Young-diagram inequalities for the SU(4) bond-alternating chain

For each n ∈ ℤ, the sites aₙ and bₙ have four states (colours), P swaps two sites, and

H = Σₙ [−4 P(aₙ, bₙ) + 3 P(bₙ, aₙ₊₁)].

Bound the ground-state energy per cell, e, in exact rationals.

Bounds and percentage ranges are rounded outwards (lower ends down, upper ends up). The gap and percentages come from the printed bounds.

Averaged over n, let x = ⟨P(aₙ, bₙ)⟩ and y = ⟨P(bₙ, aₙ₊₁)⟩, so that e = −4x + 3y. A block here is two groups of sites, with one coupling inside each and one between them. The sum P(A) of all swaps in a group equals Σ(column − row) over the boxes of its Young diagram, which has at most four rows and is written by row lengths. The swaps across are P(A; B) = P(A ∪ B) − P(A) − P(B), and α⊗β → γ gives the diagrams of A, B and A ∪ B. A block's lowest level is a linear inequality on the means, and a linear program combines these.

Single bonds give x ≤ 1 and y ≥ −1, so e ≥ −4 − 3 = −7. Such blocks of three, four, five or six gain nothing in x and y alone.

All two-group blocks of up to six among seven consecutive sites (ordered a₁, b₁, a₂, …), with 9 unknowns, stay at −7.

From above, take products of antisymmetrized blocks. A swap is −1 inside one, and between blocks its mean is the chance of equal colours. Periods of 1, 2, 3 and 4 cells were searched.
- Single sites, repeated every two cells: give colour 1 to a₁, b₁ and colour 2 to a₂, b₂. Then x = 1 and y = 0, so e ≤ −4.
- Pairs, repeated every cell: antisymmetrize b₁a₂ in colours {1, 2}. Then x = 1/2 and y = −1, so e ≤ −5.
- Up to four sites: nothing lower was found.

Numerically, weighted clusters of 8 sites certify e ≥ −5.861 (8 s), and a matrix-product state of bond dimension 32 certifies e ≤ −5.739 (1 s). The gap between the rational bounds −7 and −5 is 2.00, about 36% of the best upper bound's depth below the infinite-temperature energy of −0.25. By the numerical bounds, the rational lower bound's own error is 56 to 64% of that gap.

The matrix-product state has x = 0.8174 and y = −0.8234 (uncertified). Its excess over −7 is the sum of each inequality's slack times its multiplier:

inequality | slack | multiplier | product
x ≤ 1 | 0.1826 | 4 | 0.7304
y ≥ −1 | 0.1766 | 3 | 0.5298

These products, from the rounded means, add up to 1.2602.